Temple and Lehmann bounds for a linear potential with an exponential centre in the d wave

In the continuum in three dimensions, H = −∇² + V(r) (ħ = 1, mass ½), with V(r) = r − 10e^(−r). Bound the lowest level E with ℓ = 2, using N-term polynomials in r times r³ e^(−1.5r) or in r² times r³ e^(−0.35r²) as reduced radial functions. Errors are relative to the kinetic energy.

Bounds are rounded outwards (lower ones down, upper ones up), and Temple's parameter ρ is rounded down. Errors and the gap come from the printed numbers.

Temple's bound, E ≥ ⟨H⟩ − σ²/(ρ − ⟨H⟩) with σ² = ⟨H²⟩ − ⟨H⟩², follows from (H − E)(H − ρ) ≥ 0. It needs a ρ above ⟨H⟩ and no higher than the rest of this sector's spectrum. Interval arithmetic shows V + 6/r² ≥ 6.3773 + 0.29223909/sinh²(0.29r) − 7.14369789 sech²(0.29r). That Pöschl–Teller potential, a constant plus α²s(s − 1)/sinh²(αr) − α²b(b + 1) sech²(αr) with α = 0.29, s = 2.43 and b = 8.73, adds −α²(b − s − 2n)² to that constant for n nodes. It therefore has its second level at 6.3773 − (0.29·4.3)² ≈ 4.822, so take ρ = 4.82. For reference, node counting gives 3.18935230 < E < 3.18935231, with a kinetic energy near 2.33. The tables give the N-term Ritz upper bound, that state's variance and Temple bound, and Lehmann's lower bound. Brackets give errors from the middle of the node count's interval.

For u = r³ e^(−1.5r), Hu/u = 9/r − 2.25 + r − 10e^(−r). ⟨1/r⟩ = 1/2 = 0.5, ⟨r⟩ = 7/3 ≈ 2.33333333 and ⟨e^(−r)⟩ = 2187/16384 ≈ 0.133483887, so ⟨H⟩ ≈ 3.2484945. The square is 81/r² − 40.5/r + 23.0625 − 4.5r + r² − 180e^(−r)/r + 45e^(−r) − 20r e^(−r) + 100e^(−2r), so ⟨H²⟩ ≈ 24.3000000 − 20.2500000 + 23.0625000 − 10.5000000 + 6.2222222 − 16.0180664 + 6.0067749 − 4.6719360 + 2.7993600 ≈ 10.9508547 and σ² ≈ 0.398138. Temple subtracts 0.398138/1.57151 ≈ 0.2533.
With u normalized and ru added, the matrices of 1, H and H² are S ≈ [[1, 2.33333], [2.33333, 6.22222]], H ≈ [[3.24849, 7.63625], [7.63625, 21.9947]] and G ≈ [[10.9509, 25.174], [25.174, 81.081]]. From the unrounded entries, Ritz's equation is λ² − 8.44937λ + 16.8909 ≈ 0. Lehmann's bound, the best Temple bound in the span, is the root below ρ of det(G − ρH − λ(H − ρS)), here λ² − 15.3111λ + 38.3191 ≈ 0.
N | Ritz | its σ² | its Temple bound | Lehmann
1 | 3.249 (2.6%) | 0.398 | 2.99 (8.6%) | 2.99 (8.6%)
2 | 3.247 (2.5%) | 0.460 | 2.95 (10%) | 3.151 (1.6%)
3 | 3.1993 (0.43%) | 0.0650 | 3.159 (1.3%) | 3.1853 (0.17%)
4 | 3.18959 (0.010%) | 0.00296 | 3.1877 (0.071%) | 3.18845 (0.039%)
6 | 3.189393 (0.0017%) | 0.00102 | 3.18876 (0.025%) | 3.18907 (0.012%)
8 | 3.18935307 (0.000033%) | 0.0000378 | 3.189329 (0.0010%) | 3.189341 (0.00049%)
At N = 8 (0.1 s), the Ritz state's innermost 1% of probability carries 85% of σ², and its outermost 1% carries 2%. The node count's ρ = 4.92 would take Lehmann's bound to 3.1893441 (0.00035%).

For u = r³ e^(−0.35r²), Hu/u = 4.9 + r − 0.49r² − 10e^(−r). ⟨r⟩ = 16√70/(35√π) ≈ 2.1578737, ⟨r²⟩ = 5 and ⟨e^(−r)⟩ ≈ 0.13591664, so ⟨H⟩ ≈ 3.248707. The square is 24.01 + 9.8r − 3.802r² − 0.98r³ + 0.2401r⁴ − 98e^(−r) − 20r e^(−r) + 9.8r²e^(−r) + 100e^(−2r), so ⟨H²⟩ ≈ 24.01000 + 21.14716 − 19.01000 − 12.08409 + 7.71750 − 13.31983 − 5.00996 + 4.90643 + 2.46215 ≈ 10.81936 and σ² ≈ 0.26526. Temple subtracts 0.26526/1.5713 ≈ 0.1688.
Adding r²u gives S ≈ [[1, 5], [5, 32.1429]], H ≈ [[3.24871, 16.0741], [16.0741, 117.311]] and G ≈ [[10.8194, 52.7615], [52.7615, 462.819]]. From the unrounded entries, Ritz's equation is λ² − 8.53899λ + 17.1825 ≈ 0. Lehmann's is λ² − 10.0696λ + 21.5275 ≈ 0.
N | Ritz | its σ² | its Temple bound | Lehmann
1 | 3.2488 (2.6%) | 0.2653 | 3.07 (5.1%) | 3.07 (5.1%)
2 | 3.247 (2.5%) | 0.264 | 3.07 (5.1%) | 3.07 (5.1%)
3 | 3.1951 (0.25%) | 0.0594 | 3.158 (1.3%) | 3.164 (1.1%)
4 | 3.19454 (0.22%) | 0.0529 | 3.161 (1.2%) | 3.165 (1.0%)
6 | 3.19024 (0.038%) | 0.0150 | 3.1810 (0.36%) | 3.1819 (0.32%)
8 | 3.18959 (0.010%) | 0.00548 | 3.1862 (0.14%) | 3.1864 (0.13%)
At N = 8 (1.9 s), the Ritz state's innermost 1% of probability carries 53% of σ², and its outermost 1% carries 6%.

With ρ = 4.82, the tables give at best 3.189341 ≤ E ≤ 3.18935307, a gap of 0.00052%.